Stability against breakup of a trion on a neutral donor with hole mass 1.5 and electron mass 1 in a plane

Five point charges move in a continuous plane, with H = Σ pᵢ²/2mᵢ + Σᵢ<ⱼ qᵢqⱼ/rᵢⱼ and ħ = 1. Particles 1 to 5 have charges +1, +1, −1, −1, −1 and masses ∞, 1.5, 1, 1, 1. E is the bottom of the spectrum. No exclusion principle is imposed, as if identical particles were bosons or all had different internal states. Labels such as 13 name groups of particles. Is there a bound state, and by how much?

All bounds are rounded outwards (lower ones down, upper ones up). Percentages come from the printed numbers and, except the first trial function's, are rounded down.

By the HVZ theorem the continuum starts at the lowest breakup into two fragments. A trial energy proves binding only against lower bounds on those. A fragment with no attraction counts as 0, and a pair with attraction −g/r and ν = 1/mᵢ + 1/mⱼ has −2g²/ν. Triples are bounded below by a verified local energy (Barta) or by their pairs, and quadruples by a splitting into triples. Upper bounds come from Gaussians or from their own breakups. Rounded outwards:
13, 14, 15: g = 1, ν = 1, energy −2
23, 24, 25: g = 1, ν = 5/3, energy −1.2
123, 124, 125: [−2.0415, −2.0290], at least 1.4% below its pair 13
134, 135, 145: [−2.2576, −2.2402], at least 12% below its pair 13
234, 235, 245: [−1.3510, −1.3397], at least 11% below its pair 23
1234, 1235, 1245: [−4.3196, −3.5967]
1345: [−3.0067, −2.2402]
2345: [−1.8047, −1.3397]

The breakups, up to symmetry, are:
fragments | their charges | energy
1234 + 5 | 0, −1 | [−4.3196, −3.5967]
134 + 25 | −1, 0 | [−3.4576, −3.4402]
234 + 15 | −1, 0 | [−3.3510, −3.3397]
1345 + 2 | −2, +1 | [−3.0067, −2.2402]
123 + 45 | +1, −2 | [−2.0415, −2.0290]
2345 + 1 | −2, +1 | [−1.8047, −1.3397]
345 + 12 | −3, +2 | 0
The lowest is 1234 + 5.

A first trial function is exp(−Σ aᵢⱼrᵢⱼ²), with a₁₃ = a₁₄ = a₁₅ = 0.37, a₂₃ = a₂₄ = a₂₅ = 0.18 and the rest zero. Its kinetic energy is Σaν ≈ (3 × 0.37 × 1 + 3 × 0.18 × 5/3) ≈ 2.01. Each ⟨1/r⟩ is √(2π/Ω), where Ω is the pair's resistance in a network of conductances aᵢⱼ: Ω₁₂ = 2.753, Ω₁₃ = Ω₁₄ = Ω₁₅ = 2.113, Ω₂₃ = Ω₂₄ = Ω₂₅ = 3.064, Ω₃₄ = Ω₃₅ = Ω₄₅ = 3.636. The potential energy is 1.511 − 3 × 1.724 − 3 × 1.432 + 3 × 1.315 ≈ −4.01. The total, about −2.00, is 54% short of −4.3196.

Sums of such Gaussians, symmetrized and with every aᵢⱼ locally optimized as a random search adds terms, under a growing cap on their widths, give in ball arithmetic the upper bounds U. Margins are relative, and rounded down.
Gaussians | U | margin below −4.3196 | below −3.5967 (no proof) | seconds
1 | −2.96 | −31.5% | −17.8% | 0.02
4 | −3.65 | −15.6% | 1.48% | 0.1
12 | −3.94 | −8.79% | 9.54% | 0.7
35 | −4.0054 | −7.28% | 11.3% | 2.3
100 | −4.0178 | −6.99% | 11.7% | 8.7
300 | −4.0195 | −6.95% | 11.7% | 50

The best U is 0.42 below the fragments' own upper bound, but two upper bounds prove nothing. Binding stays unproved until 1234 + 5 can be shown to lie above −4.0195. A separate splitting of H into triples gives E ≥ −6.242, so the binding energy is at most 2.65.

In the last trial state (⟨1/r⟩ is rounded so as to raise the energy, and ⟨r⟩ is uncertified):
pairs | qᵢqⱼ | ⟨1/r⟩ | ⟨r⟩ | ⟨r⟩ of the pair alone
12 | +1 | 1.5373 | 0.937 | –
13, 14, 15 | −1 | 2.5413 | 0.881 | 0.500
23, 24, 25 | −1 | 1.8565 | 1.06 | 0.833
34, 35, 45 | +1 | 1.2058 | 1.34 | –